The one-dimensional soft-Coulomb model of [He–Li–H]²⁺

Four electrons on a continuous line repel by w(r) = 1/√(r² + 1), in atomic units. Fixed nuclei of charges 2, 3 and 1 at x = −2.5, 0 and 2.5 attract each with v(x) = −2/√((x + 2.5)² + 1) − 3/√(x² + 1) − 1/√((x − 2.5)² + 1). E is the lowest singlet. Nuclear repulsion is not included.

Bounds, including those on v and orbital energies, are rounded outwards (lower ones down, upper ones up). Gaps come from the printed numbers.

Cutting the line at ±9 with Neumann conditions can only lower E, and v ≥ −0.723 outside. With one, two, three or four electrons out there, their repulsion dropped and the rest bounded as below, the energy is at least −8.295 − 0.723 = −9.018, −6.365 − 2 × 0.723 = −7.811, −3.543 − 3 × 0.723 = −5.712 or −4 × 0.723 = −2.892. So a lower bound for |x| < 9 holds on the whole line, up to −9.018.

At the nuclei, v(−2.5) = −2 − 3/√7.25 − 1/√26 = −3.310, v(0) = −2/√7.25 − 3 − 1/√7.25 = −4.114 and v(2.5) = −2/√26 − 3/√7.25 − 1 = −2.506. Inside the cuts, orbitals 1 to 5 have energies of at least −3.543, −2.888, −2.374, −1.908, −1.482. Dropping w gives E ≥ −2 × 3.543 − 2 × 2.888 = −12.862.

A preliminary trial state gives E ≤ −9.66. Bazley's inequality w ≥ P[P(w + c)⁻¹P]⁻¹P − c holds for any projection P and shift c > 0. If P keeps the orbital products with energy under the cutoff −9.66 + 6c, all others stay at or above −9.66, and a finite matrix gives the bound. Projected singly, the pairs in the orbitals (1,1,2,2), even or odd under exchange, would trade means for harmonic means:
pair | number | ⟨w⟩ | 1/⟨1/(w + 0.1)⟩ − 0.1
(1,1) even | 1 | 0.754 | 0.696
(1,2) odd | 3 | 0.562 − 0.095 ≈ 0.467 | 0.427
(1,2) even | 1 | 0.562 + 0.095 ≈ 0.657 | 0.578
(2,2) even | 1 | 0.606 | 0.494
First order is about −12.862 + 0.754 + 3 × 0.467 + 0.657 + 0.606 ≈ −9.444. The cutoff −9.06 keeps 93 singlets and gives −9.680. The best trial state's main configurations in the first eight orbitals have these uncertified weights.
orbitals | energy | in that matrix's lowest state | in the best trial state
(1,1,2,2) | −2 × 3.543 − 2 × 2.888 = −12.862 | 0.7752 | 0.7706
(1,1,2,4) | −2 × 3.543 − 2.888 − 1.908 = −11.882 | 0.1335 | 0.1352
(1,2,2,3) | −3.543 − 2 × 2.888 − 2.374 = −11.693 | 0.0595 | 0.0606
(1,1,3,3) | −2 × 3.543 − 2 × 2.374 = −11.834 | 0.0208 | 0.0212
(1,1,2,3) | −2 × 3.543 − 2.888 − 2.374 = −12.348 | 0.0024 | 0.0026
(1,1,4,4) | −2 × 3.543 − 2 × 1.908 = −10.902 | 0.0017 | 0.0017
(1,1,3,5) | −2 × 3.543 − 2.374 − 1.482 = −10.942 | 0.0012 | 0.0012
all others | – | 0.0057 | 0.0069

Rayleigh–Ritz with walls at ±9 gives upper bounds, and gaps are relative to w's effect, 3.19.
c | cutoff | Neumann states | lower | upper | gap | time
0.1 | −9.06 | 93 | −9.680 | −9.667 | 0.41% | 0.10 s
0.3 | −7.86 | 245 | −9.6725 | −9.6681 | 0.14% | 0.17 s
0.7 | −5.46 | 1131 | −9.66950 | −9.66865 | 0.027% | 1.0 s
So −9.66950 ≤ E ≤ −9.66865. Removing electrons in turn (the least spin is lowest, by Lieb–Mattis) leaves [He–Li–H]³⁺ in [−8.29346, −8.29296], costing 1.37519 to 1.37654, then [He–Li–H]⁴⁺ in [−6.36480, −6.36479], costing 1.92816 to 1.92867, then [He–Li–H]⁵⁺ in [−3.54229, −3.54228], costing 2.82250 to 2.82252.

Moving the three nuclei gives:
spacings | nuclear repulsion | that plus E
1.5, 1.5 | 9w(1.5) + 2w(3) = 5.6248 | [−5.4545, −5.4531]
2, 2 | 9w(2) + 2w(4) = 4.5100 | [−5.8167, −5.8145]
2.5, 2.5 | 9w(2.5) + 2w(5) = 3.734748 | [−5.93476, −5.93390]
3, 3 | 9w(3) + 2w(6) = 3.1748 | [−5.9638, −5.9597]
4, 4 | 9w(4) + 2w(8) = 2.4309 | [−5.9644, −5.9599]